Three electrons on a ring with a barrier

Three electrons (ħ = m = 1) move in the continuum on a ring of circumference 6, with −3 ≤ x ≤ 3, in the potential v(x) = 2χ[−0.25, 0.25], where χ is 1 on its interval and 0 elsewhere. They have the softened Coulomb repulsion w(r) = 1/√(r² + 1) along the chord r = (6/π)|sin(πΔx/6)|. E is the lowest doublet without flux. What does a flux Φ of half a quantum do?

Bounds, including those on w and one-electron levels, are rounded outwards (lower ones down, upper ones up). Tabulated gaps come from the printed numbers.

The lowest one-electron levels are:
Φ | orbital | free wavenumber | energy to first order in v | certified at least
0 | 1 | 0 | 0 + 0.167 | 0.085
0 | 2, 3 | ±(1/3)π | 0.548 + 0.167 ± 0.159 | 0.555, 0.832
0 | 4, 5 | ±(2/3)π | 2.193 + 0.167 ± 0.138 | 2.219, 2.514
½ | 1, 2 | ±(1/6)π | 0.137 + 0.167 ± 0.165 | 0.138, 0.353
½ | 3, 4 | ±(1/2)π | 1.234 + 0.167 ± 0.150 | 1.249, 1.547
Dropping w gives E ≥ 2 × 0.085 + 0.555 = 0.725, and w ≥ w(6/π) ≥ 0.463 for each of three pairs raises that to 2.114.

A preliminary trial state gives E ≤ 2.58. Bazley's inequality w ≥ P[P(w + c)⁻¹P]⁻¹P − c holds for any projection P and shift c > 0. If P keeps the orbital products with energy under the cutoff 2.58 + 3c, all others stay at or above 2.58, and a finite matrix gives the bound. Projected singly, the pairs in the orbitals (1,1,2), even or odd under exchange, would trade means for harmonic means:
pair | number | ⟨w⟩ | 1/⟨1/(w + 0.15)⟩ − 0.15
(1,1) even | 1 | 0.683 | 0.645
(1,2) odd | 1.5 | 0.659 − 0.125 ≈ 0.534 | 0.524
(1,2) even | 0.5 | 0.659 + 0.125 ≈ 0.784 | 0.752
First order is about 0.725 + 0.683 + 1.5 × 0.534 + 0.5 × 0.784 ≈ 2.601. The cutoff 3.03 keeps twelve doublets and gives 2.554. The best trial state's main configurations in the first eight orbitals have these uncertified weights.
orbitals | energy | in that matrix's lowest state | in the best trial state
(1,1,2) | 2 × 0.085 + 0.555 = 0.725 | 0.9845 | 0.9809
(1,2,3) | 0.085 + 0.555 + 0.832 = 1.472 | 0.0107 | 0.0115
(2,3,3) | 0.555 + 2 × 0.832 = 2.219 | 0.0039 | 0.0039
(1,2,5) | 0.085 + 0.555 + 2.514 = 3.154 | left out | 0.0012
(1,3,4) | 0.085 + 0.832 + 2.219 = 3.136 | left out | 0.0012
(1,1,4) | 2 × 0.085 + 2.219 = 2.389 | 0.0009 | 0.0009
all others | – | under 0.0005 | 0.0004

Rayleigh–Ritz gives upper bounds, and gaps are relative to w's effect, 1.85.
c | cutoff | states | lower | upper | gap | time
0.15 | 3.03 | 12 | 2.554 | 2.583 | 1.6% | 50 ms
1 | 5.58 | 38 | 2.5736 | 2.5751 | 0.081% | 60 ms
3 | 11.58 | 126 | 2.574539 | 2.574603 | 0.0035% | 70 ms
7 | 23.58 | 388 | 2.574564 | 2.574594 | 0.0016% | 0.18 s
15 | 47.58 | 1105 | 2.574564 | 2.574594 | 0.0016% | 1.3 s
So 2.574564 ≤ E ≤ 2.574594. Even without w, the enclosures of the orbital energies would leave a gap of 2.3×10⁻⁵. The trial state has ⟨Σw⟩ ≈ 1.83 and largest natural occupations 1.985, 0.999, 0.014, 0.002.

The same method encloses the other states.
state | bound without w | main orbitals and weight | lower | upper | minus E
lowest quartet at Φ = 0 | 1.472 | (1,2,3), over 99% | 3.162399 | 3.162463 | [0.587805, 0.587899]
lowest doublet at Φ = ½ | 0.629 | (1,1,2), 98% | 2.484421 | 2.484458 | [−0.090173, −0.090106]
lowest quartet at Φ = ½ | 1.740 | (1,2,3), over 99% | 3.426980 | 3.427021 | [0.852386, 0.852457]
The flux lowers the ground state by between 0.090106 and 0.090173. The ground state is a doublet at both fluxes.

Other repulsions give:
w | ground state at Φ = 0 | at Φ = ½ | shift
0.1/√(r² + 1) | doublet [0.91290, 0.91293] | doublet [0.81892, 0.81896] | [−0.09401, −0.09394]
0.25/√(r² + 1) | doublet [1.19266, 1.19270] | doublet [1.09935, 1.09939] | [−0.09335, −0.09327]
0.5/√(r² + 1) | doublet [1.65626, 1.65630] | doublet [1.56406, 1.56411] | [−0.09224, −0.09215]
1.5/√(r² + 1) | doublet [3.48267, 3.48271] | doublet [3.39413, 3.39418] | [−0.08858, −0.08849]